Weighted clusters for the spin-1/2 ring-exchange model on the pendant-spin triangular lattice, J = (1, 1), K = 0.3

Spins 1/2 sit on the infinite triangular lattice with one extra site hanging from every site. Its 2D cell has two sites (A, B), and A(1,0) is A shifted by (1,0) cells. Each cell's four bonds form two symmetry classes:
class 1, J₁ = 1: A–A(1,0), A–A(0,1), A–A(1,−1) (making a connected net)
class 2, J₂ = 1: A–B (to the pendant sites, making dimers)
H = Σ J Sᵢ·Sⱼ + K Σ R counts each bond once, with K = 0.3 and ħ = 1. Each cell has a term R on the rings A–A(0,1)–A(1,0)–A(1,−1), A–A(0,1)–A(1,1)–A(1,0) and A–A(1,−1)–A(2,−1)–A(1,0). It is the cyclic permutation of the four spins plus its inverse. Bound the ground-state energy per site, e.

Bounds are rounded outwards (lower ones down, upper ones up), and a tiny safety margin can shift even round values. Unless stated otherwise, gaps and percentages come from the printed numbers.

Let c₁, c₂ be the means of ⟨S·S⟩ over each class and r that of ⟨R⟩ over the rings. Then e = 1.5 c₁ + 0.5 c₂ + 0.45 r. One bond has S·S = −3/4, 1/4 at total spin 0, 1, with levels −0.75, 0.25. R lies between −2 and 2. Term by term, e ≥ −2 × 0.75 − (3/2) × 0.6 = −2.4000.

Any state bounds e from above. These repeat a unit along the given cell vectors, perhaps with commuting or disjoint gates on top, so that interval arithmetic can evaluate them on the infinite lattice.
optimized unit | repeated by | e ≤
eight unentangled spins | (2,0) (0,2) | −0.35 + 10⁻⁶
one 16-site cluster | (3,−2) (1,2) | −0.5081
one 16-site cluster joined by two 4-site gates | (2,−2) (1,3) | −0.5194

For Anderson's cluster bound, spread one cell's total couplings, 3 for c₁, 1 for c₂ and 0.9 for r, over the matching terms in a cluster, to make an operator W. Averaged over its symmetry copies, ⟨W⟩ = 2e in the ground state, so e ≥ λ/2 for its lowest eigenvalue λ. The weights can be tuned, and other terms added with weights that cancel over equivalent places, since neither changes that average. These are six of 43 clusters tried with tuned weights, each the best trade-off of bound and simplicity in its size range, except V, picked as a weaker contrast:
I, A with six of its seven neighbours: A, A(−1,0), A(0,−1), A(−1,1), A(0,1), A(1,−1), B
II, a class-1 triangle with six of its twelve neighbours: A, A(1,0), A(0,1), A(−1,1), A(1,1), A(1,−1), A(2,0), A(2,−1), B(1,0)
III, A with its seven neighbours and three further sites: A, A(−1,0), A(0,−1), A(−1,1), A(1,0), A(0,1), A(1,−1), B, A(−1,−1), A(−2,1), A(−2,0)
IV, a class-1 bond with its ten neighbours: A, A(1,0), A(0,1), A(1,−1), B, B(1,0), A(−1,0), A(2,0), A(0,−1), A(1,1), A(−1,1), A(2,−1)
V, A with six of its seven neighbours and six further sites: A, A(1,0), A(−1,0), A(0,1), A(0,−1), A(1,−1), A(−1,1), B(1,0), B(−1,0), B(0,1), B(0,−1), B(1,−1), B(−1,1)
VI, a class-1 bond with its ten neighbours and four further sites: A, A(1,0), A(0,1), A(1,−1), B, B(1,0), A(−1,0), A(2,0), A(0,−1), A(1,1), A(−1,1), A(2,−1), A(0,2), A(1,−2), A(−1,2), A(2,−2)

The table has certified lower bounds on e, with the number of free weights in brackets. The gap is from a row's best bound to the best trial state's energy, relative to 0.6319, that state's depth below the infinite-temperature energy 0.1125.
cluster | sites | bonds by class | equal weights | tuned weights | added pair terms | added four-site terms | gap | seconds
I | 7 | 9+1 | −1.1856 | −1.1629 (5) | −1.1617 (9) | −0.8344 (40) | 50% | 0.2
II | 9 | 14+1 | −0.9151 | −0.8054 (10) | −0.7934 (17) | −0.7501 (122) | 37% | 2
III | 11 | 19+1 | −0.9546 | −0.7699 (16) | −0.7546 (31) | not run | 37% | 1
IV | 12 | 19+2 | −0.8874 | −0.7334 (8) | −0.7225 (17) | −0.6875 (181) | 27% | 13
V | 13 | 12+6 | −0.8683 | −0.8681 (1) | −0.8681 (2) | −0.8571 (10) | 53% | 2
VI | 16 | 29+2 | −0.8411 | −0.6937 (13) | −0.6883 (32) | not run | 27% | 35
On IV, tuned weights close 42% of the gap from −0.8874, added pair terms 3.0% and added four-site terms 9.5%. The 12 sites of IV beat the 13 of V by 0.1696.

Number the sites of VI from 1 to 16. Each row's terms share its weight evenly.
for | terms | equal weight | mean in a ground state of that W | tuned weight
c₁ | 1–2 | 3/29 | −0.017 | 0.384
c₁ | 1–3, 1–4, 2–3, 2–4 | 12/29 | −0.077 | 1.028
c₁ | 1–7, 2–8 | 6/29 | 0.008 | 0.386
c₁ | 1–9, 1–11, 2–10, 2–12 | 12/29 | −0.025 | 0.795
c₁ | 3–10, 3–11, 4–9, 4–12 | 12/29 | −0.227 | 0.171
c₁ | 3–13, 3–15, 4–14, 4–16 | 12/29 | 0.019 | 0.079
c₁ | 7–9, 7–11, 8–10, 8–12 | 12/29 | −0.324 | 0.119
c₁ | 9–14, 10–13, 11–15, 12–16 | 12/29 | −0.271 | 0.026
c₁ | 13–15, 14–16 | 6/29 | −0.226 | 0.012
c₂ | 1–5, 2–6 | 1 | −0.669 | 1
r | 1–3–2–4 | 9/190 | −0.133 | 0.079
r | 1–3–10–2, 1–4–12–2, 9–1–2–4, 11–1–2–3 | 18/95 | −0.280 | 0.32
r | 3–2–8–10, 4–2–8–12, 7–9–4–1, 7–11–3–1 | 18/95 | −0.429 | 0.198
r | 3–13–10–2, 4–2–12–16, 9–1–4–14, 11–15–3–1 | 18/95 | −0.539 | 0.163
r | 2–10–8–12, 7–11–1–9 | 9/95 | −0.584 | 0.088
r | 9–14–16–4, 11–15–13–3, 14–4–12–16, 15–3–10–13 | 18/95 | −1.549 | 0.052
Equal weights let r be −1.549 on 9–14–16–4 but −0.133 on the equivalent 1–3–2–4. Tuning gives these two terms the weights 0.013 and 0.079, and both means become −0.702 in a mixture of the tuned W's lowest states. For total Sᶻ = 0, 1, 2, 3, 4, W's lowest levels are −1.3874, −1.3874, −1.3874, −1.3852, −1.3749, and no other sector goes below the least of them. With these rounded weights, interval Cholesky factorization proves W ≥ −1.3874, so e ≥ −0.6937.

That optimum still tells apart operators that the lattice makes equivalent. Added terms equalize the sets (a), (b) and (c) in turn, each the best of up to four tried, using 13 of the 19 further free weights.
set | added terms | mean just before its turn | weight
(a) | S·S on 1–10, 1–12, 2–9, 2–11 | −0.010 | 0.06
(a) | S·S on 1–14, 1–15, 2–13, 2–16 | 0.011 | 0.114
(a) | S·S on 3–4 | −0.005 | −0.048
(a) | S·S on 3–7, 3–8, 4–7, 4–8 | −0.051 | −0.088
(a) | S·S on 9–11, 10–12 | −0.020 | −0.012
(a) | S·S on 9–16, 10–15, 11–13, 12–14 | −0.066 | −0.026
(b) | S·S on 1–8, 2–7 | −0.014 | −0.002
(b) | S·S on 1–13, 1–16, 2–14, 2–15 | 0.005 | 0.099
(b) | S·S on 3–9, 3–12, 4–10, 4–11 | −0.030 | −0.08
(b) | S·S on 7–14, 7–15, 8–13, 8–16 | −0.042 | −0.012
(b) | S·S on 9–12, 10–11 | −0.052 | −0.005
(c) | S·S on 3–14, 3–16, 4–13, 4–15 | 0.025 | −0.062
(c) | S·S on 7–10, 7–12, 8–9, 8–11 | 0.049 | 0.009
(c) | S·S on 7–13, 7–16, 8–14, 8–15 | 0.088 | 0.034
(c) | S·S on 9–10, 11–12 | 0.040 | −0.008
(c) | S·S on 9–15, 10–16, 11–14, 12–13 | 0.077 | 0.027
The 16 earlier weights are now 0.405, 0.895, 0.359, 0.808, 0.164, 0.164, 0.101, 0.067, 0.037, 1, 0.089, 0.312, 0.206, 0.15, 0.09, 0.053. With this rounding, W ≥ −1.3787, so e ≥ −0.6894, a gain of 0.0043. With unrounded weights, the three steps bring 52.4%, 21.4% and 26.2% of the gain. The table's −0.6883 comes from a separate certificate, with all 32 free weights tuned to seven decimals.

The best lower bound is the table's entry for IV with added four-site terms, whose certificate isn't printed. So −0.6875 ≤ e ≤ −0.5194, which is 0.1694 to 0.3375 below the unentangled state's −0.35. Diagonalizing 20 sites with periods (4,−2) (1,2) gives an uncertified −0.6254.
uncertified mean | optimum of cluster IV | best trial state | difference × coefficient in e
c₁ | −0.1195 | −0.1081 | 0.0171
c₂ | −0.3606 | −0.4727 | −0.0561
r | −0.7286 | −0.2685 | 0.2070
The last column adds up to 0.1680, which differs from cluster IV's gap of 0.1681 owing to rounding.

Retuning cluster IV, without added terms, at other values of K gives these bounds, beside its uncertified means:
K | e ≥ | c₁ | c₂ | r
−0.3 | −0.7292 | 0.18 | −0.49 | 1.67
−0.1 | −0.5375 | −0.16 | −0.52 | 0.27
0.1 | −0.5351 | −0.13 | −0.57 | −0.35
0.5 | −1.0238 | −0.11 | −0.20 | −1.01
0.7 | −1.3312 | −0.11 | −0.16 | −1.04
1.1 | −1.9589 | −0.11 | −0.12 | −1.05
Used as a trial state at another K, the original ground state has energy e + (1.5 r)(K − 0.3), which can't be below that row's bound. Since e ≤ −0.5194, K = 1.1 gives r ≥ (−1.9589 + 0.5194)/1.2 ≥ −1.200 and K = −0.1 gives r ≤ (−0.5375 + 0.5194)/(−0.6) ≤ 0.031.